Boundary terms in a cluster bound for the two-orbital Kanamori model on the zigzag ladder at n = 7/3

Spin-½ electrons move on an infinite one-dimensional lattice. Each site i also has a second orbital, labelled i′. The bonds are of two types:
  α (first neighbours): j–(j+1)
  β (second neighbours): j–(j+2)
Each site has four bonds.

  H = Σ_bonds [−t T_ij − t′ T_i′j′] + Σ_sites [U d_i + U₂ d_i′ + U′ n_i n_i′ − J_H(2 S_i·S_i′ + (1/2) n_i n_i′ − P_ii′)],

with T_ij = Σ_σ (c†_iσ c_jσ + h.c.), n_i = n_i↑ + n_i↓, d_i = n_i↑ n_i↓, S_i the spin at i and P_ij = c†_i↑ c†_i↓ c_j↓ c_j↑ + h.c. Here t = 1, t′ = 0.2, U = 2, U₂ = 2, U′ = 1 and J_H = 0.5. There are n = 7/3 electrons per site, and e is the ground-state energy per site.

Take 3 consecutive sites, numbered 1 to 3. Which equalities between the means of equivalent operators raise its lower bound on e most, starting from equal weights?

Bounds are rounded outwards (lower ones down, upper ones up). Gaps and percentages come from the printed numbers.

Averaging a ground state over the lattice's symmetries keeps its energy and gives equivalent terms equal means. So if a cluster operator h has the same total coefficient, for each type of term, as one cell of H − μ Σ (n_i + n_i′), then e − (7/3)μ = ⟨h⟩, which is at least the lowest level λ of h over all sectors of particle number and Sᶻ. Each bound has its own best μ, and a cluster's means refer to a mixture of the lowest states of h with the right density. The cluster has the bonds α 12 23, β 13. Equal weights give
  h = −0.5(T_12 + T_23) − 0.1(T_1′2′ + T_2′3′) − T_13 − 0.2 T_1′3′ + (2/3)(d_1 + d_1′ + d_2 + d_2′ + d_3 + d_3′) + 0.25(n_1 n_1′ + n_2 n_2′ + n_3 n_3′) − (1/3)(S_1·S_1′ + S_2·S_2′ + S_3·S_3′) + (1/6)(P_11′ + P_22′ + P_33′) − μ[(1/3)(n_1 + n_1′ + n_2 + n_2′ + n_3 + n_3′)],
and e ≥ −0.6945 at μ ≈ 2.57. The largest sector has 400 states. Some of the means that should agree are (uncertified)
  d_1 0.179, d_2 0.161;
  d_1′ 0.440, d_2′ 0.119;
  S_1·S_1′ 0.026, S_2·S_2′ 0.184;
  P_11′ −0.020, P_22′ 0.00001;
  n_1 0.921, n_2 1.160;
  n_1′ 1.439, n_2′ 1.119.

Upper bounds come from trial states. Uncorrelated sites, filled at random so as to minimize just the on-site terms, have energy 1.5. A Hartree–Fock state in a quadrupled cell (local spins up to 0.37 per orbital, a net spin of 0.39 per site, orbital occupations that differ by up to 0.07 on equivalent sites) gives e ≤ 0.3910. Matrix-product states of bond dimension 16, 40 and 100 give e ≤ 0.4957, 0.4059 and 0.3490. A gap is the distance from a lower bound to 0.3490, relative to the energy 1.5 − 0.3490 = 1.1510 gained over the uncorrelated sites.

If operators F and G are equivalent in the lattice, a multiple of F − G may be added to h, and the best one forces ⟨F⟩ = ⟨G⟩. Below, operators are averaged over the permutations generated by (1 3). We write X_ij = Σ_σ (c†_iσ c_jσ + h.c.) n_i,−σ and R_kij = c†_k↑ c†_k↓ (c_i↓ c_j↑ + c_j↓ c_i↑) + h.c. For the five types of operator whose means disagree most, among simple ones on up to three orbitals, imposing just the most violated relation gives
  n_1′ n_2 − n_1 n_2′, with mean 0.639: e ≥ −0.6656;
  n_1′ n_2 n_2′ − n_1 n_1′ n_2′, with mean 0.406: e ≥ −0.6764;
  n_2 d_1′ − n_1 d_2′, with mean 0.401: e ≥ −0.6665;
  d_1′ − d_2′, with mean 0.321: e ≥ −0.6693;
  n_2′ d_1′ − n_1′ d_2′, with mean 0.321: e ≥ −0.6696.
Each step below makes such trials and keeps the best, reoptimizing all coefficients.
step | F | G | ⟨F⟩, ⟨G⟩ before | both after | lower bound | its rise as a share of the starting gap
1 | n_1′ n_2 | n_1 n_2′ | 1.671, 1.032 | 1.265 | −0.6656 | 2.8%
2 | n_1′ S_2·S_2′ | n_2′ S_1·S_1′ | 0.171, 0.030 | 0.041 | −0.6351 | 2.9%
3 | d_2′ T_12 | d_1′ T_12 | 0.486, 0.354 | 0.348 | −0.6205 | 1.4%
4 | n_1′ d_1 | n_2′ d_2 | 0.233, 0.123 | 0.207 | −0.5980 | 2.2%
5 | X_21 | X_12 | 0.407, 0.305 | 0.350 | −0.5826 | 1.5%
6 | n_1 n_1′ n_2′ | n_1′ n_2 n_2′ | 1.738, 1.562 | 1.772 | −0.5747 | 0.8%
7 | S_1′·S_2 | S_1·S_2′ | 0.045, 0.006 | 0.007 | −0.5708 | 0.4%
8 | n_1′ d_2′ | n_2′ d_1′ | 0.678, 0.652 | 0.668 | −0.5688 | 0.2%
9 | n_2′ d_1 | n_1′ d_2 | 0.229, 0.209 | 0.220 | −0.5645 | 0.4%
10 | P_11′ | P_22′ | −0.032, −0.055 | −0.037 | −0.5638 | 0.1%
11 | n_2 T_1′2′ | n_1 T_1′2′ | 0.259, 0.240 | 0.238 | −0.5633 | 0.05%
12 | R_1′12 | R_2′12 | 0.042, 0.029 | 0.028 | −0.5630 | 0.03%

At step 2 the largest mismatch, 0.189 between n_1 n_1′ n_2′ and n_1′ n_2 n_2′, would have gained 0.0081, against 0.0305 for the one kept. Steps 1, 2, 3, 4, 5, 6, 7, 8, 9, 11 and 12 bring in operators that h did not contain. Rounded to three decimals, the final certificate, at μ = 3.01, adds to h
  0.222(n_1′ n_2 − n_1 n_2′) + 0.217(n_1′ S_2·S_2′ − n_2′ S_1·S_1′) + 0.084(d_2′ T_12 − d_1′ T_12) − 0.017(n_1′ d_1 − n_2′ d_2) + 0.223(X_21 − X_12) + 0.125(n_1 n_1′ n_2′ − n_1′ n_2 n_2′) + 0.135(S_1′·S_2 − S_1·S_2′) + 0.159(n_1′ d_2′ − n_2′ d_1′) + 0.278(n_2′ d_1 − n_1′ d_2) + 0.114(P_11′ − P_22′) + 0.048(n_2 T_1′2′ − n_1 T_1′2′) + 0.057(R_1′12 − R_2′12).
With 0, 1, 2, … electrons the lowest levels are about 0.00, −2.37, −4.58, −5.75, −6.75, −7.38, −7.587, −7.587, −7.586, −7.585, −7.557, −6.49, −5.04. The proved minimum gives e ≥ −7.5869 + 3.01 × 7/3 ≥ −0.5636. A separate certificate, not shown, has less rounded coefficients, and its own minimum over all particle numbers gives −0.5630.

Optimizing the weights of H's terms imposes 7 relations and gives −0.5773. Whole families (on any orbitals, primed or not), with Y_ij = Σ_σ (c†_iσ c_jσ + h.c.)(n_i,−σ − n_j,−σ)² and S_ij = ½ c†_i σ c_j + h.c. (σ being the Pauli matrices), add to that:
family | more relations | lower bound | share of that gap closed
+ X_ij | 6 | −0.5680 | 1.0%
+ n_i d_j | 6 | −0.5699 | 0.8%
+ n_k S_i·S_j | 6 | −0.5720 | 0.6%
+ S_i·S_j | 1 | −0.5720 | 0.6%
+ d_k S_i·S_j | 6 | −0.5729 | 0.5%
+ S_k·S_ij | 6 | −0.5757 | 0.2%
+ R_kij | 6 | −0.5764 | 0.1%
+ n_k T_ij | 6 | −0.5764 | 0.1%
+ the families on up to two orbitals together | 21 | −0.5641 | 1.4%
+ the families on up to three orbitals together | 59 | −0.5613 | 1.7%
The single families' largest mismatches at the optimized weights are X_21 0.409 against X_12 0.329; n_2 d_1 0.090 against n_1 d_2 0.072; n_2′ S_1′·S_2 0.071 against n_1′ S_1·S_2′ 0.006; S_1′·S_2 0.050 against S_1·S_2′ 0.006; d_2′ S_1′·S_2 0.021 against d_1′ S_1·S_2′ −0.001; S_2′·S_12 −0.026 against S_1′·S_12 −0.041; R_21′2′ 0.016 against R_11′2′ −0.002; n_2 T_1′2′ 0.241 against n_1 T_1′2′ 0.215.
The families d_i d_j, d_k T_ij, n_k n_i n_j, n_i n_j, P_ij, T_ij and Y_ij, with 16 relations in all, gain next to nothing alone and have no row. The last row took 2 s from a warm start, and the twelve chosen relations reach 99% of its gain over their starting point.

The gap 0.9103 of the best bound splits among the terms of H by the difference of their uncertified means:
term | coefficient per site | mean in the bound | in the best trial state | part of the gap
d_i | 2 | 0.153 | 0.225 | 0.144
d_i′ | 2 | 0.475 | 0.267 | −0.416
n_i n_i′ | 0.75 | 1.221 | 1.306 | 0.064
S_i·S_i′ | −1 | 0.026 | 0.077 | −0.051
P_ii′ | 0.5 | −0.034 | −0.019 | 0.008
T_ij on α bonds | −1 | 0.805 | 0.515 | 0.290
T_i′j′ on α bonds | −0.2 | 0.263 | 0.401 | −0.028
T_ij on β bonds | −1 | 1.656 | 0.869 | 0.787
T_i′j′ on β bonds | −0.2 | 0.883 | 0.323 | 0.112

Result: −0.5613 ≤ e ≤ 0.3490, a gap of 79%. The lower bound comes from adding the families on up to three orbitals together, by a separate certificate that is not shown. The best mean-field energy found, 0.3910, is too high by 0.0420 to 0.9523.